Ground-state bootstrap of coupled anharmonic modes

On the whole of ℝ², with ħ = 1, H = 0.5p_x² + p_y² + V and
  V = 0.25x⁴ + 2y² + y⁴ − 2x − 2xy².
Bound the ground energy E₀ on both sides.

Bounds, including derived ones, are rounded outwards (lower ones down, upper ones up). Widths, growth factors and percentages come from the printed numbers, and keep two significant digits.

The ground state is invariant under y → −y. The partial derivatives of V are
  V_x = x³ − 2y² − 2
  V_y = 4y³ − 4xy + 4y
Stationarity, ⟨[H, O]⟩ = 0, gives
  O = xp_x: ⟨p_x²⟩ = ⟨x⁴⟩ − 2⟨xy²⟩ − 2⟨x⟩
  O = yp_y: ⟨p_y²⟩ = 2⟨y⁴⟩ − 2⟨xy²⟩ + 2⟨y²⟩
  O = p_x: ⟨x³⟩ − 2⟨y²⟩ − 2 = 0
So E₀ = ⟨ε⟩, with ε = 0.75x⁴ + 3y⁴ − 5xy² + 4y² − 3x.

Every state has ⟨O†O⟩ ≥ 0, and the ground state also has ⟨O†[H, O]⟩ ≥ 0, as O cannot lower its energy. For O = ∂_x + W, with a polynomial W, these are ⟨P⟩ ≥ 0 and ⟨N⟩ ≥ 0, where
  P = xV_x + W² − W_x, N = ½V_xx − 2WV_x + 0.5W_x² + W_y², and likewise in the other variables, with their own ⟨p²⟩ from above as the first term of P.

From below:
  O = ∂_x − 1.8 + 0.85x + 0.57x² − 0.82y²: P₁ = 1.3249x⁴ − 0.9348x²y² + 0.6724y⁴ + 0.969x³ − 3.394xy² − 1.3295x² + 2.952y² − 6.2x + 2.39
  O = ∂_y + 0.82y − 0.03xy: P₂ = 0.0009x²y² + 2y⁴ − 2.0492xy² + 2.6724y² + 0.03x − 0.82
  ε − 0.5P₁ − P₂ = 0.08755x⁴ + 0.4665x²y² + 0.6638y⁴ − 0.4845x³ − 1.2538xy² + 0.66475x² − 0.1484y² + 0.07x − 0.375
This equals −0.41 + vᵀGv, where the positive pivots of G's Gaussian elimination show that it is a sum of squares:
  v = (y², x², x, 1), G = [0.6638, 0.23325, −0.6269, −0.0742; 0.23325, 0.08755, −0.24225, −0.02; −0.6269, −0.24225, 0.70475, 0.035; −0.0742, −0.02, 0.035, 0.035], pivots ≈ 0.66, 0.0056, 0.026, 0.015
Hence E₀ ≥ −0.41.

From above:
  O = ∂_x + 2.7x: N₃ = −5.4x⁴ + 10.8xy² + 1.5x² + 10.8x + 3.645
  O = ∂_y + 2.4y: N₄ = −19.2y⁴ + 19.2xy² − 13.2y² − 2x + 7.76
  −ε − 0.21N₃ − 0.19N₄ − 0.79V_x = 0.384x⁴ + 0.648y⁴ − 0.79x³ − 0.916xy² − 0.315x² + 0.088y² + 1.112x − 0.65985
This equals −1.27 + Σ vᵀGv:
  v = (y², x², x, 1), G = [0.648, −0.06, −0.248, −0.146; −0.06, 0.384, −0.395, −0.44; −0.248, −0.395, 0.565, 0.556; −0.146, −0.44, 0.556, 0.61015], pivots ≈ 0.65, 0.38, 0.0085, 0.034
  v = (xy, y), G = [0.12, −0.21; −0.21, 0.38], pivots ≈ 0.12, 0.013
Hence E₀ ≤ 1.27.

Give weight 1 to x and y and weight 2 to each momentum. Both conditions, for all O up to a total weight, and stationarity, for products of two such O, form a semidefinite program in the moments. Its least and greatest ⟨H⟩ bound E₀, and its duals are checked exactly. The width between the bounds is relative to the zero-point energy, E₀ − min V ≈ 2.06.

constraints | free moments | lower | upper | width | seconds
⟨V⟩ with position moments only | 8 | −2.0001 | none | — | 0.01
weight 2, without ⟨O†[H, O]⟩ ≥ 0 | 7 | −0.34 | none | — | 0.02
weight 2 (8 operators) | 10 | −0.34 | 0.93 | 0.62 | 0.03
weight 3 (16 operators) | 20 | 0.0515 | 0.114 | 0.030 | 0.04
weight 4 (30 operators) | 30 | 0.056443 | 0.05678 | 1.6×10⁻⁴ | 0.1
weight 5 (50 operators) | 48 | 0.05646557 | 0.05646618 | 3.0×10⁻⁷ | 0.4

Trial states give E₀ ≤ 0.087 (Hartree product) and E₀ ≤ 0.05646567 (44 oscillator states a variable). The bootstrap's upper bound passes the first at weight 4.

With constraints left out at weight 4, each bound's distance from the opposite end of the best interval, [0.05646557, 0.05646567], grows by the factor in brackets:

restriction | lower | upper
momenta appear in no product | 0.042 (×640) | 0.86 (×2600)
no O above weight 2 mixes variables | 0.05591 (×25) | 0.085 (×91)
⟨O†O⟩ only without momenta | −0.07 (×5600) | 0.077 (×65)
⟨O†[H, O]⟩ ≥ 0 only to weight 3, stationarity kept | 0.0521 (×190) | 0.109 (×170)
no O of weight 4 acts on y | 0.0527 (×170) | 0.098 (×130)

The same constraints bound other means. The further columns are uncertified.

mean of | certified at weight 4 | a loose optimum at weight 2, without ⟨O†[H, O]⟩ ≥ 0 | Hartree product state
x | [1.25492, 1.25507] | 1.35 | 1.26
x² | [1.80934, 1.80967] | 2.02 | 1.80
y² | [0.41577, 0.41604] | 0.65 | 0.40
x²y² | [0.83118, 0.83162] | 1.31 | 0.72
x⁴ | [4.7297, 4.7308] | 5.62 | 4.65
p_x² | [1.11366, 1.11388] | 1.19 | 1.13

The covariance of x² and y² is in [0.0782, 0.0794], so they are correlated. The variance of y is at least 0.415, so the dipole sum rule makes its polarizability at least 2 × 0.415² ≥ 0.344. A Gaussian with variances 0.22 and 0.38, centred at (1.2, 0), gives E₀ ≤ 0.1372, above the best upper bound by 3.9% of the zero-point energy.